Three-index conditions on a few orbitals: H₂SiPH₂⁺, (8e, 8o)

The model geometry is Cs, with these bond lengths in Å: Si–P 2.16; Si–H1, Si–H2 1.48; P–H3, P–H4 1.42. Angles: H1–Si–P 120°, H3–P–Si 101°. Dihedrals: H1–Si–P–H3 46°, H2–Si–P–H3 −151°. H is the Coulomb Hamiltonian of 8 electrons in the 8 natural orbitals of a ¹A′ CASSCF/cc-pVDZ solution, with 12 inner orbitals (9 a′, 3 a″) kept full. This finite model is defined by its integrals in double precision, and its lower bounds say nothing about the continuum.

Orbitals (Cs labels; main atomic weights):
1 (a′): σ(Si–P, Si–H); Si 3s 43%, P 3p 28%
2 (a′): σ(Si–P, Si–H); Si 3p 31%, H1/H2 1s 30%, P 3p 21%
3 (a″): σ(Si–H); H1/H2 1s 54%, Si 3p 44%
4 (a′): π(Si–P); P 3p 62%, Si 3p 18%
5 (a′): σ*(Si–P); Si 3p 45%, P 3p 23%, non-valence 17%
6 (a′): σ*(Si–P, Si–H); H1/H2 1s 39%, Si 3s 32%
7 (a′): σ*(Si–P); Si 3p 37%, P 3p 23%, non-valence 26%
8 (a″): σ*(Si–H); Si 3p 50%, H1/H2 1s 45%

The determinant Φ with occupations |22220000⟩ lies at −631.6956 hartree. E is H's lowest singlet eigenvalue, in millihartree (mEh) from there, and −E will be called the correlation energy. On which orbitals must T1 and T2′ be imposed to mend the DQG lower bound?

Energy bounds are rounded outwards (lower ones down, upper ones up). The gaps and percentages that follow come from the printed numbers.

⟨H⟩ is linear in the one- and two-electron density matrices (the moments), so its minimum under conditions that every state obeys is a lower bound, here certified in interval arithmetic. The minimizing moments are called the optimum. With annihilators a, occupations n = a†a and their total N, ⟨B†B⟩ ≥ 0 for any linear combination B of monomials aa (D), a†a† (Q) or a†a (G). For aaa (T1) or a†aa (T2), the three-electron terms cancel in ⟨B†B + BB†⟩ ≥ 0. T2′ is ⟨B†B + CC†⟩ ≥ 0, where C is of type a†aa and B adds single annihilators to it. The moments are spin-invariant, and obey the sum rules ⟨X(N − 8)⟩ = ⟨XS_z⟩ = 0 for X = 1 or a†a.

Full CI (924 ¹A′ functions) gives a state Ψ with the leading weights |22220000⟩ 0.938, |22202000⟩ 0.024, |21120101⟩ 0.0046, |21211010⟩ 0.0038, |22020200⟩ 0.0033, |22020002⟩ 0.0027 and occupations 1.986, 1.979, 1.974, 1.935, 0.062, 0.028, 0.018, 0.018. Ψ proves E ≤ −66.9224 and is numerically exact, so a lower bound's gap to that is its own slack. DQG gives E ≥ −76.02 in 0.3 s, a gap of 9.0976 mEh, or 14% of the correlation energy.

Restricted to k orbitals, T1 and T2′ are matrices with one row for each operator, or k(2k² − k + 1) spin-adapted rows. The DQG optimum, with (uncertified) occupations 1.977, 1.975, 1.972, 1.931, 0.069, 0.030, 0.023, 0.022, violates them by over 10⁻⁵ on 2 of the 28 pairs, 28 of the 56 triples and 67 of the 70 quadruples of orbitals. An eigenvalue is the least value of a condition's mean square over B with coefficients of norm 1. Each line below adds the conditions on one of the most violated sets to DQG, or on all sets of a size at once, as separate matrices.
orbitals | rows | lowest eigenvalue | E ≥ | DQG gap closed
{1,8} | 14 | −0.0013 | −76.01 | 0.1%
{1,6} | 14 | −0.00047 | −76.02 | 0%
{1,4,8} | 48 | −0.0047 | −75.85 | 1.9%
{1,5,6} | 48 | −0.0025 | −75.97 | 0.5%
{1,2,7} | 48 | −0.0021 | −75.99 | 0.3%
{1,4,5,6} | 116 | −0.0067 | −75.31 | 7.8%
{1,2,4,8} | 116 | −0.0054 | −75.73 | 3.2%
{1,4,6,8} | 116 | −0.0053 | −75.74 | 3.1%
{1,4,5,8} | 116 | −0.0051 | −75.65 | 4.1%
all pairs | 392 | – | −76.01 | 0.1%
all triples | 2688 | – | −75.58 | 4.8%
all quadruples | 8120 | – | −74.05 | 22%

Now grow the best of those quadruples, 1 [σ(Si–P, Si–H)], 4 [π(Si–P)], 5 [σ*(Si–P)] and 6 [σ*(Si–P, Si–H)], by adding each time the orbital that exposes the lowest eigenvalue. The DQG optimum violates T1 on the set. Take B₁ = a₆↑a₄↑a₁↑ and B₂ = a₅↑a₄↑a₁↑ (braces are anticommutators).
rounded mean of | Ψ | DQG
{B₁†, B₁} = n₁↑n₄↑n₆↑ + (1−n₁↑)(1−n₄↑)(1−n₆↑) = 1 − n₁↑ − n₄↑ − n₆↑ + n₁↑n₄↑ + n₁↑n₆↑ + n₄↑n₆↑ | 0.0099 | 0.0061
{B₂†, B₂} = n₁↑n₄↑n₅↑ + (1−n₁↑)(1−n₄↑)(1−n₅↑) | 0.0012 | 0.0006
{B₁†, B₂} = [n₁↑n₄↑ − (1−n₁↑)(1−n₄↑)]a†₆↑a₅↑ = −(1 − n₁↑ − n₄↑)a†₆↑a₅↑ | −0.0029 | −0.0032
In the last column the cross term's size exceeds the Cauchy–Schwarz limit √(0.0061×0.0006) = 0.0019. For B = B₁ + 2B₂, ⟨B†B + BB†⟩ = 0.0061 + 4×0.0006 − 4×0.0032 = −0.0043, against 0.0031 in Ψ.
The DQG optimum violates T2′ on the set. Take B₁ = a†₆↓a₄↑a₁↑, B₂ = a†₁↓a₅↑a₄↑ and B₃ = a†₁↓a₅↑a₁↑.
rounded mean of | Ψ | DQG
{B₁†, B₁} = n₁↑n₄↑(1−n₆↓) + (1−n₁↑)(1−n₄↑)n₆↓ = n₆↓ + n₁↑n₄↑ − n₁↑n₆↓ − n₄↑n₆↓ | 0.9518 | 0.9556
{B₂†, B₂} = (1−n₁↓)n₄↑n₅↑ + n₁↓(1−n₄↑)(1−n₅↑) | 0.0035 | 0.0016
{B₃†, B₃} = n₁↑(1−n₁↓)n₅↑ + (1−n₁↑)n₁↓(1−n₅↑) | 0.0045 | 0.0014
{B₁†, B₂} = [n₄↑ + (1−n₄↑)]a†₁↑a†₁↓a₆↓a₅↑ = a†₁↑a†₁↓a₆↓a₅↑ | −0.0059 | −0.0370
{B₁†, B₃} = [n₁↑ + (1−n₁↑)]a†₁↓a†₄↑a₆↓a₅↑ = a†₁↓a†₄↑a₆↓a₅↑ | 0.0181 | 0.0184
{B₂†, B₃} = [(1−n₁↓)n₅↑ − n₁↓(1−n₅↑)]a†₄↑a₁↑ = −(n₁↓ − n₅↑)a†₄↑a₁↑ | 0.0010 | 0.0012
For B = B₁ + 12B₂ − 10B₃, the last column gives ⟨B†B + BB†⟩ = 0.9556 + 144×0.0016 + 100×0.0014 − 24×0.0370 − 20×0.0184 − 240×0.0012 = −0.2180, against 1.1622 in Ψ. With 116 rows on {1,4,5,6} (0.3 s), E ≥ −75.31: 7.8% of the DQG gap is closed.

Adding orbital 2, 3, 7 or 8 would expose an eigenvalue of −0.0042, −0.0040, −0.0036 or −0.0041, so 2 [σ(Si–P, Si–H)] is next. The previous optimum violates T1 on the enlarged set. Take B₁ = a₆↑a₄↑a₁↑, B₂ = a₅↑a₄↑a₂↑ and B₃ = a₅↑a₄↑a₁↑.
rounded mean of | Ψ | optimum
{B₁†, B₁} = n₁↑n₄↑n₆↑ + (1−n₁↑)(1−n₄↑)(1−n₆↑) = 1 − n₁↑ − n₄↑ − n₆↑ + n₁↑n₄↑ + n₁↑n₆↑ + n₄↑n₆↑ | 0.00990 | 0.00715
{B₂†, B₂} = n₂↑n₄↑n₅↑ + (1−n₂↑)(1−n₄↑)(1−n₅↑) | 0.00132 | 0.00242
{B₃†, B₃} = n₁↑n₄↑n₅↑ + (1−n₁↑)(1−n₄↑)(1−n₅↑) | 0.00117 | 0.00092
{B₁†, B₂} = [n₄↑ + (1−n₄↑)]a†₁↑a†₆↑a₅↑a₂↑ = a†₁↑a†₆↑a₅↑a₂↑ | 0.00047 | −0.00009
{B₁†, B₃} = [n₁↑n₄↑ − (1−n₁↑)(1−n₄↑)]a†₆↑a₅↑ = −(1 − n₁↑ − n₄↑)a†₆↑a₅↑ | −0.00294 | −0.00253
{B₂†, B₃} = [n₄↑n₅↑ − (1−n₄↑)(1−n₅↑)]a†₂↑a₁↑ = −(1 − n₄↑ − n₅↑)a†₂↑a₁↑ | −0.00003 | −0.00072
For B = B₁ + B₂ + 3B₃, the last column gives ⟨B†B + BB†⟩ = 0.00715 + 0.00242 + 9×0.00092 − 2×0.00009 − 6×0.00253 − 6×0.00072 = −0.00183, against 0.00487 in Ψ.
The previous optimum violates T2′ on the enlarged set. Take B₁ = a†₂↓a₅↑a₁↑, B₂ = a†₄↓a₆↑a₄↑ and B₃ = a†₂↓a₅↑a₄↑, with {B₁†, B₂} = 0.
rounded mean of | Ψ | optimum
{B₁†, B₁} = n₁↑(1−n₂↓)n₅↑ + (1−n₁↑)n₂↓(1−n₅↑) = n₂↓ − n₁↑n₂↓ + n₁↑n₅↑ − n₂↓n₅↑ | 0.00583 | 0.00598
{B₂†, B₂} = n₄↑(1−n₄↓)n₆↑ + (1−n₄↑)n₄↓(1−n₆↑) | 0.00483 | 0.00494
{B₃†, B₃} = (1−n₂↓)n₄↑n₅↑ + n₂↓(1−n₄↑)(1−n₅↑) | 0.00333 | 0.00135
{B₁†, B₃} = [(1−n₂↓)n₅↑ − n₂↓(1−n₅↑)]a†₁↑a₄↑ = −(n₂↓ − n₅↑)a†₁↑a₄↑ | 0.00079 | 0.00182
{B₂†, B₃} = −[n₄↑ + (1−n₄↑)]a†₂↓a†₆↑a₅↑a₄↓ = −a†₂↓a†₆↑a₅↑a₄↓ | −0.00133 | −0.00241
For B = B₁ − B₂ − 3B₃, the last column gives ⟨B†B + BB†⟩ = 0.00598 + 0.00494 + 9×0.00135 − 6×0.00182 − 6×0.00241 = −0.00231, against 0.02791 in Ψ. With 230 rows on {1,2,4,5,6} (0.5 s), E ≥ −74.80: 13% of the DQG gap is closed.

Adding orbital 3, 7 or 8 would expose an eigenvalue of −0.0054, −0.0080 or −0.0047, so 7 [σ*(Si–P)] is next. The previous optimum violates T1 on the enlarged set. Take B₁ = a₅↑a₂↑a₁↑, B₂ = a₆↑a₄↑a₁↑ and B₃ = a₇↑a₄↑a₁↑.
rounded mean of | Ψ | optimum
{B₁†, B₁} = n₁↑n₂↑n₅↑ + (1−n₁↑)(1−n₂↑)(1−n₅↑) = 1 − n₁↑ − n₂↑ − n₅↑ + n₁↑n₂↑ + n₁↑n₅↑ + n₂↑n₅↑ | 0.0271 | 0.0295
{B₂†, B₂} = n₁↑n₄↑n₆↑ + (1−n₁↑)(1−n₄↑)(1−n₆↑) | 0.0099 | 0.0078
{B₃†, B₃} = n₁↑n₄↑n₇↑ + (1−n₁↑)(1−n₄↑)(1−n₇↑) | 0.0043 | 0.0035
{B₁†, B₂} = [n₁↑ + (1−n₁↑)]a†₂↑a†₅↑a₆↑a₄↑ = a†₂↑a†₅↑a₆↑a₄↑ | 0.0026 | 0.0038
{B₁†, B₃} = [n₁↑ + (1−n₁↑)]a†₂↑a†₅↑a₇↑a₄↑ = a†₂↑a†₅↑a₇↑a₄↑ | 0.0066 | 0.0089
{B₂†, B₃} = [n₁↑n₄↑ − (1−n₁↑)(1−n₄↑)]a†₆↑a₇↑ = −(1 − n₁↑ − n₄↑)a†₆↑a₇↑ | −0.0032 | −0.0030
For B = B₁ − B₂ − 3B₃, the last column gives ⟨B†B + BB†⟩ = 0.0295 + 0.0078 + 9×0.0035 − 2×0.0038 − 6×0.0089 − 6×0.0030 = −0.0102, against 0.0117 in Ψ.
The previous optimum violates T2′ on the enlarged set. Take B₁ = a†₄↓a₇↑a₄↑, B₂ = a†₁↓a₅↑a₄↑ and B₃ = a†₂↓a₅↑a₄↑.
rounded mean of | Ψ | optimum
{B₁†, B₁} = n₄↑(1−n₄↓)n₇↑ + (1−n₄↑)n₄↓(1−n₇↑) = n₄↓ − n₄↑n₄↓ + n₄↑n₇↑ − n₄↓n₇↑ | 0.00460 | 0.00453
{B₂†, B₂} = (1−n₁↓)n₄↑n₅↑ + n₁↓(1−n₄↑)(1−n₅↑) | 0.00345 | 0.00316
{B₃†, B₃} = (1−n₂↓)n₄↑n₅↑ + n₂↓(1−n₄↑)(1−n₅↑) | 0.00333 | 0.00221
{B₁†, B₂} = −[n₄↑ + (1−n₄↑)]a†₁↓a†₇↑a₅↑a₄↓ = −a†₁↓a†₇↑a₅↑a₄↓ | 0.00177 | 0.00204
{B₁†, B₃} = −[n₄↑ + (1−n₄↑)]a†₂↓a†₇↑a₅↑a₄↓ = −a†₂↓a†₇↑a₅↑a₄↓ | −0.00173 | −0.00323
{B₂†, B₃} = −[n₄↑n₅↑ − (1−n₄↑)(1−n₅↑)]a†₂↓a₁↓ = (1 − n₄↑ − n₅↑)a†₂↓a₁↓ | −0.00004 | −0.00005
For B = 2B₁ − B₂ + 2B₃, the last column gives ⟨B†B + BB†⟩ = 4×0.00453 + 0.00316 + 4×0.00221 − 4×0.00204 − 8×0.00323 + 4×0.00005 = −0.00368, against 0.01441 in Ψ. With 402 rows on {1,2,4,5,6,7} (1.3 s), E ≥ −71.12: 54% of the DQG gap is closed.

Adding orbital 3 or 8 would expose an eigenvalue of −0.0049 or −0.0041, so 3 [σ(Si–H)] is next. With 644 rows on {1,2,3,4,5,6,7} (2.0 s), E ≥ −69.92: 67% of the DQG gap is closed.

Orbital 8 [σ*(Si–H)] comes last. With 968 rows on {1,2,3,4,5,6,7,8} (4.2 s), E ≥ −67.0416: 99% of the DQG gap is closed, and 0.1192 mEh (0.18% of the correlation energy) is left.

Leaving one orbital out loses part of the full gain, from DQG to T1 and T2′ on all orbitals:
orbital | occupation in Ψ | E ≥ | share of the full gain lost
1 [σ(Si–P, Si–H)] | 1.986 | −72.04 | 56%
2 [σ(Si–P, Si–H)] | 1.979 | −71.54 | 50%
3 [σ(Si–H)] | 1.974 | −69.80 | 31%
4 [π(Si–P)] | 1.935 | −70.53 | 39%
5 [σ*(Si–P)] | 0.062 | −71.15 | 46%
6 [σ*(Si–P, Si–H)] | 0.028 | −71.59 | 51%
7 [σ*(Si–P)] | 0.018 | −71.71 | 52%
8 [σ*(Si–H)] | 0.018 | −69.92 | 32%

So 6 of the 8 orbitals, with 42% of the rows, bring 55% of what all 8 gain.